11 repelling beads joined by 14 springs into two beads bridged by strands of 2, 2, 3, 3 and 4 springs

Classical beads a to k move in a plane. Each of the springs ab, ad, af, ah, ak, bc, cd, ce, cg, ci, ef, gh, ij, jk has the energy r²/2, and each of the 55 pairs of beads adds −ln r, r being their distance. Springs can cross. Enclose the lowest energy E₀.

Bounds are rounded outwards (lower ones down, upper ones up), the best c down, and energies in other dimensions up. Unless stated otherwise, gaps come from the printed bounds.

For any w > 0, −ln r ≥ m(w) − wr²/2 with m = (1 + ln w)/2, and equality at w = 1/r². Giving each pair a weight w leaves Σ m(w) plus a quadratic form in the positions, with the matrix Ω = L − L(w), where L is the springs' graph Laplacian and L(w) that of the weights. So Ω ⪰ 0 proves E₀ ≥ Σ m(w).

Equal weights. The degrees are 5, 2, 5, 2, 2, 2, 2, 2, 2, 2, 2, and det(λ − L) = λ(λ − 1)(λ − 2)(λ − 3)(λ³ − 10λ² + 28λ − 23)(λ⁴ − 12λ³ + 44λ² − 57λ + 22). Its lowest nonzero root, 0.6821, must cover the eigenvalue 11w of L(w), so w = 0.062 (rounded down) and E₀ ≥ −48.97.

Paths. There are 14, 27, 14 pairs at graph distances D = 1, 2, 3. Try w = c/D². By Cauchy–Schwarz a pair's r² is at most D times the sum of r² along a shortest path, so it loads each spring there by c/D, shared equally among such paths. The loads, divided by c, are
ak ci: 1 + 5/2 + 6/3 = 5.5
af ah ce cg: 1 + 5/2 + 3/3 = 4.5
ab ad bc cd: 1 + 4/2 + (7/6)/3 = 3.3889
ij jk: 1 + 2/2 + (11/3)/3 = 3.2222
ef gh: 1 + 2/2 + 3/3 = 3
Loads up to 1 keep Ω ⪰ 0, so c ≈ 0.1818. The unrounded c gives m ≈ −0.3524, −1.0455, −1.4510 and E₀ ≥ −53.48. Testing Ω directly allows c = 0.2845, for −41.17.

Free weights. E is convex in the Gram matrix of the beads, so its minimum in 10 dimensions is easy to find, and its unrounded distances give the best w, here rounded down.
pairs | D | r | w | m | r in 2D
ab ad bc cd | 1 | 1.585 | 0.398 | 0.0393 | 1.15–1.22
af ah ce cg | 1 | 2.264 | 0.195 | −0.3174 | 2.07–2.84
ak ci | 1 | 2.686 | 0.138 | −0.4903 | 2.80
ef gh | 1 | 1.437 | 0.483 | 0.1361 | 1.24
ij jk | 1 | 1.715 | 0.339 | −0.0409 | 1.71
ac | 2 | 1.849 | 0.292 | −0.1155 | 1.75
ae ag cf ch | 2 | 2.790 | 0.128 | −0.5279 | 1.89–3.58
aj cj | 2 | 4.000 | 0.0624 | −0.8871 | 4.11
bd | 2 | 2.094 | 0.227 | −0.2414 | 1.61
be bf bg bh de df dg dh | 2 | 2.792 | 0.128 | −0.5279 | 1.69–3.30
bi bk di dk | 2 | 3.340 | 0.0896 | −0.7062 | 2.26–3.72
eg fh | 2 | 3.590 | 0.0775 | −0.7787 | 3.75
ei fk gi hk | 2 | 4.344 | 0.0529 | −0.9697 | 4.34–5.24
ik | 2 | 2.410 | 0.172 | −0.3801 | 2.37
ai ck | 3 | 3.417 | 0.0856 | −0.7290 | 3.46
bj dj | 3 | 4.257 | 0.0551 | −0.9493 | 3.16–4.77
eh fg | 3 | 3.867 | 0.0668 | −0.8530 | 2.57–4.86
ej fj gj hj | 3 | 5.486 | 0.0332 | −1.2026 | 5.91–6.00
ek fi gk hi | 3 | 4.726 | 0.0447 | −1.0539 | 4.63–5.50
Ω has the diagonal 2.98, 0.231, 2.98, 0.231, 0.663, 0.663, 0.663, 0.663, 0.891, 0.954, 0.891, and exact elimination finds only the positive pivots 2.98, 0.109, 0.248, 0.006, 0.429, 0.005, 0.372, 0.004, 0.008, 0.008. So E₀ ≥ −33.10. Weights of 14 digits (<0.01 s) give −33.06, and with the best of 150 descents in 2D,
−33.06 ≤ E₀ ≤ −30.79.

Relative to the spring energy, which the virial theorem fixes at 27.5, the gap is 66% with equal weights, 83% with paths, 38% with the best c and 8.3% with free weights. The relaxed optimum spans 5 dimensions (numerically), with Σx² = 34.1, 12.9, 6.68, 2.28, 2.19 along its principal axes. The trial has Σx² = 42.5, 19.5. Of the gap, from unrounded values, 7.8% is the quadratic form Ω, and the tangents lose 92.2%, led by the rows of be (20.6%), ae (17.1%) and ab (12.3%). The best energies found in 1D (−16.37) and in 3D (−32.43) obey the same bound.